Two strictly correlated electrons in a nanocrystal of 15 cubes

In continuous space, the density ρ is constant on unit cubes, listed with their lowest corners: A (0,0,0) 0.1, B (1,0,0) 0.1, C (2,0,0) 0.1, D (3,0,0) 0.2, E (1,1,0) 0.1, F (2,1,0) 0.1, G (3,1,0) 0.1, H (1,0,1) 0.2, J (2,0,1) 0.2, K (0,1,1) 0.1, L (1,1,1) 0.1, M (2,1,1) 0.1, P (1,2,1) 0.1, Q (1,1,2) 0.2, R (2,1,2) 0.2. Pairs at distance d repel with w = 1/√(d² + 1). V is the least mean repulsion of any plan, a joint distribution of the 2 positions with density ρ.

Bounds on V are rounded outwards (lower ones down, upper ones up), and the constant κ is rounded up. Gaps come from the printed numbers.

With ∫rρ = (4.1, 2.2, 2.6) and ∫r²ρ = 18.00, the mean d² of a pair is at most 2(18.00 − 28.41/2) = 7.59, which would need a fixed centre of mass. As w is falling and convex in d², V ≥ 0.341.

A plan on cell centres becomes a continuous one, with the same distances, when all particles slide together across their cells. This one gives V ≤ 0.394:
probability | cells | d² | repulsion, rounded
0.1 | AM | 6 | 0.3780
0.1 | BR | 6 | 0.3780
0.1 | CQ | 6 | 0.3780
0.1 | DL | 6 | 0.3780
0.1 | DQ | 9 | 0.3162
0.1 | ER | 5 | 0.4082
0.1 | FH | 3 | 0.5000
0.1 | GH | 6 | 0.3780
0.1 | JK | 5 | 0.4082
0.1 | JP | 5 | 0.4082

For a lower bound, take any plan and round each coordinate up or down at random, independently and without bias, to a mesh of spacing h. That adds a variance of h²/6 on average, so if w″ ≤ κ the repulsion rises by at most κh²/6 for each pair and axis, or κh²/2 in all. Here w″ peaks at d² = 1.5, and κ = 0.203 suffices. Whatever the plan, each cell's weight goes equally to its corners, giving node occupations m. So for any potential u on the nodes, the rounded plan costs at least the mesh bound, Σmu + min(repulsion − Σu), minimized over all their configurations. For h = 1, with an optimal u rounded:
y = 0, z = 0, x = 0, 1, 2, 3, 4: m = 0.0125, 0.025, 0.025, 0.0375, 0.025; u = 0, 0.049, 0.066, 0.049, 0
y = 1, z = 0, x = 0, 1, 2, 3, 4: m = 0.0125, 0.0375, 0.05, 0.0625, 0.0375; u = 0.009, 0.075, 0.117, 0.083, 0.017
y = 2, z = 0, x = 1, 2, 3, 4: m = 0.0125, 0.025, 0.025, 0.0125; u = 0.058, 0.092, 0.062, 0
y = 0, z = 1, x = 0, 1, 2, 3, 4: m = 0.0125, 0.05, 0.075, 0.0625, 0.025; u = 0.021, 0.089, 0.141, 0.088, 0.021
y = 1, z = 1, x = 0, 1, 2, 3, 4: m = 0.025, 0.0875, 0.125, 0.1, 0.0375; u = 0.036, 0.149, 0.224, 0.149, 0.036
y = 2, z = 1, x = 0, 1, 2, 3, 4: m = 0.0125, 0.05, 0.0625, 0.0375, 0.0125; u = 0.021, 0.115, 0.176, 0.114, 0.021
y = 3, z = 1, x = 1, 2: m = 0.0125, 0.0125; u = 0.03, 0.045
y = 0, z = 2, x = 1, 2, 3: m = 0.025, 0.05, 0.025; u = 0.071, 0.102, 0.07
y = 1, z = 2, x = 0, 1, 2, 3: m = 0.0125, 0.075, 0.125, 0.0625; u = 0.021, 0.119, 0.185, 0.127
y = 2, z = 2, x = 0, 1, 2, 3: m = 0.0125, 0.0625, 0.0875, 0.0375; u = 0.009, 0.098, 0.137, 0.097
y = 3, z = 2, x = 1, 2: m = 0.0125, 0.0125; u = 0.017, 0.03
y = 1, z = 3, x = 1, 2, 3: m = 0.025, 0.05, 0.025; u = 0.053, 0.068, 0.053
y = 2, z = 3, x = 1, 2, 3: m = 0.025, 0.05, 0.025; u = 0.023, 0.053, 0.023
Rounded down, Σmu is 0.2070 and the minimum is 0.1302, with particles at (2, 0, 1) and (2, 2, 1).

Finer meshes, with upper bounds from sliding plans across cells of side h (the best of which stands for V in gap/V), give
h | nodes | mesh bound | κh²/2, rounded up | V ≥ | V ≤ | gap/V | time
1 | 50 | 0.337 | 0.102 | 0.235 | 0.394 | 43% | 0.02 s
1/2 | 237 | 0.356 | 0.026 | 0.330 | 0.373 | 12% | 0.1 s
1/3 | 652 | 0.3599 | 0.0113 | 0.3486 | 0.3675 | 5.2% | 0.5 s
1/4 | 1385 | 0.3614 | 0.0064 | 0.3550 | 0.3659 | 3.0% | 2 s

Averages over the finest plan (uncertified):
one electron in | its partner's position | distance
A, around (0.5, 0.5, 0.5) | (2.5, 1.3, 1.7) | 2.6
B, around (1.5, 0.5, 0.5) | (2.4, 1.7, 2.4) | 2.6
C, around (2.5, 0.5, 0.5) | (1.6, 1.7, 2.5) | 2.6
D, around (3.5, 0.5, 0.5) | (1.4, 1.4, 1.7) | 2.8
E, around (1.5, 1.5, 0.5) | (2.6, 0.8, 2.3) | 2.4
F, around (2.5, 1.5, 0.5) | (1.5, 0.8, 2.3) | 2.4
G, around (3.5, 1.5, 0.5) | (1.4, 0.7, 1.6) | 2.6
H, around (1.5, 0.5, 1.5) | (3.1, 1.7, 0.9) | 2.5
J, around (2.5, 0.5, 1.5) | (1.1, 1.9, 1.2) | 2.4
K, around (0.5, 1.5, 1.5) | (2.9, 0.8, 1.1) | 2.7
L, around (1.5, 1.5, 1.5) | (3.6, 0.3, 0.6) | 2.7
M, around (2.5, 1.5, 1.5) | (0.7, 0.4, 0.8) | 2.5
P, around (1.5, 2.5, 1.5) | (2.3, 0.3, 1.3) | 2.5
Q, around (1.5, 1.5, 2.5) | (2.7, 0.8, 0.4) | 2.7
R, around (2.5, 1.5, 2.5) | (1.5, 0.8, 0.5) | 2.5